Sharing out the kinetic energy in Li₂H₄⁹⁺ as a centred square pyramid

Nucleus 1 (charge 3) is at (0,0,0); nuclei 2–5 (charge 1) are at height z = 0, 1.2 from the z axis, at azimuths 0°, 90°, 180° and 270°; nucleus 6 (charge 3) is at (0,0,0.72). They are held fixed. An electron in ℝ³, at distances r₁, …, r₆ from them, has H = −½Δ − 3/r₁ − 1/r₂ − 1/r₃ − 1/r₄ − 1/r₅ − 3/r₆ in atomic units. How well do fragments of fewer than 6 nuclei bound its ground energy E from below?

Bounds are rounded outwards (lower ones down, upper ones up). Gaps, and the percentages of them closed, come from the printed bounds.

The point group C₄v makes the sites within {2–5} equivalent. The distances are
site | to 1 | to 2 | to 3 | to 4 | to 5 | to 6
1 | 0 | 1.2 | 1.2 | 1.2 | 1.2 | 0.72
2 | 1.2 | 0 | 1.70 | 2.4 | 1.70 | 1.40
6 | 0.72 | 1.40 | 1.40 | 1.40 | 1.40 | 0

If H is an average of Hamiltonians with charges on fewer sites, E is at least the average of their ground energies, since H's ground state is a trial state for each of these fragments. If each fragment's weight is shared among its images under C₄v, it's enough to match the total charges 3 on {1}, 4 on {2–5} and 3 on {6}. Single atoms do best with charge 10 each and the weights 3/10, 2/5 and 3/10, which gives E ≥ −50. For more sites, a search with linear programs picks weights, and charges in steps of 0.5. Pairs are certified in spheroidal coordinates, larger fragments by Birman–Schwinger.

With nearest-neighbour pairs:
−½Δ − 5/r₁ − 7/r₂ (sites 1.2 apart) ≥ −28.68, weight 2/7
−½Δ − 5.5/r₁ − 7/r₂ ≥ −29.10, weight 2/7
−½Δ − 7/r₆ ≥ −24.5, weight 3/7
The charges add up: (2/7)(5) + (2/7)(5.5) = 3 on {1}; (2/7)(7) + (2/7)(7) = 4 on {2–5}; (3/7)(7) = 3 on {6}. So E ≥ −(2/7)(28.68) − (2/7)(29.10) − (3/7)(24.5) ≥ −27.01.

With all pairs:
−½Δ − 5/r₁ − 5/r₂ (sites 1.2 apart) ≥ −16.97, weight 2/5
−½Δ − 5/r₁ − 5/r₆ (sites 0.72 apart) ≥ −20.89, weight 1/5
−½Δ − 5/r₂ − 5/r₆ (sites 1.40 apart) ≥ −16.22, weight 2/5
The charges add up: (2/5)(5) + (1/5)(5) = 3 on {1}; (2/5)(5) + (2/5)(5) = 4 on {2–5}; (1/5)(5) + (2/5)(5) = 3 on {6}. So E ≥ −(2/5)(16.97) − (1/5)(20.89) − (2/5)(16.22) ≥ −17.46.

With triples:
−½Δ − 3/r₁ − 3.5/r₂ − 3.5/r₄ (sites 1.2, 1.2, 2.4 apart) ≥ −10.83, weight 1/13
−½Δ − 3/r₁ − 3.5/r₂ − 3/r₆ (sites 1.2, 0.72, 1.40 apart) ≥ −12.51, weight 6/13
−½Δ − 3/r₁ − 4/r₂ − 3.5/r₆ ≥ −14.22, weight 6/13
The charges add up: (1/13)(3) + (6/13)(3) + (6/13)(3) = 3 on {1}; (1/13)(7) + (6/13)(3.5) + (6/13)(4) = 4 on {2–5}; (6/13)(3) + (6/13)(3.5) = 3 on {6}. So E ≥ −(1/13)(10.83) − (6/13)(12.51) − (6/13)(14.22) ≥ −13.17.

With quadruples:
−½Δ − 3/r₁ − 2/r₂ − 2/r₄ − 3/r₆ (sites 1.2, 1.2, 0.72, 2.4, 1.40, 1.40 apart) ≥ −12.77, weight 1
Its images average to H, so E ≥ −12.77.

All 6 nuclei together, with 15 Sturmian shells each, give −12.756 ≤ E ≤ −12.724 in 2.5 s. Gaps are measured from −12.724.
fragments | site sets tried | lower | gap/(−E) | previous gap closed | added time
atoms | 3 | −50 | 293% | – | –
nearest-neighbour pairs | 2 | −27.01 | 112% | 62% | 0.6 s
all pairs | 5 | −17.46 | 37% | 67% | 0.3 s
triples | 6 | −13.17 | 3.5% | 91% | 9.1 s
quadruples | 5 | −12.77 | 0.36% | 90% | 16 s
About 36% of the last gap is slack in the fragments' own floors, judging by uncertified energies.

By weight, the chosen pairs are 1.18 apart, against 1.51 over all 15 pairs. Searching again without one pair and its equivalents takes −17.46 to −21.02 for {1,6}, −18.37 for {1,2} and −18.37 for {2,6}. The pair bound lets each fragment choose its own state, with these uncertified moments:
state | ⟨−½Δ⟩ | ⟨1/r⟩ at 1 | ⟨1/r⟩ at 2–5 | ⟨1/r⟩ at 6
{1,2}, charges 5, 5 | 11.5 | 2.84 | 2.84 | –
{1,6}, charges 5, 5 | 11.2 | 3.20 | – | 3.20
{2,6}, charges 5, 5 | 11.9 | – | 2.81 | 2.81
all 6 | 5.1 | 2.59 | 0.796 | 2.31
On average they pay 11.6 of kinetic energy for 29.1 of attraction, where the real state pays 5.1 for 17.8.

The nuclei repel by at least 34.26, so the −27.01 from nearest-neighbour pairs, unlike the atoms' bound, puts this geometry above −4.5, the energy of Li²⁺ and 5 distant bare nuclei.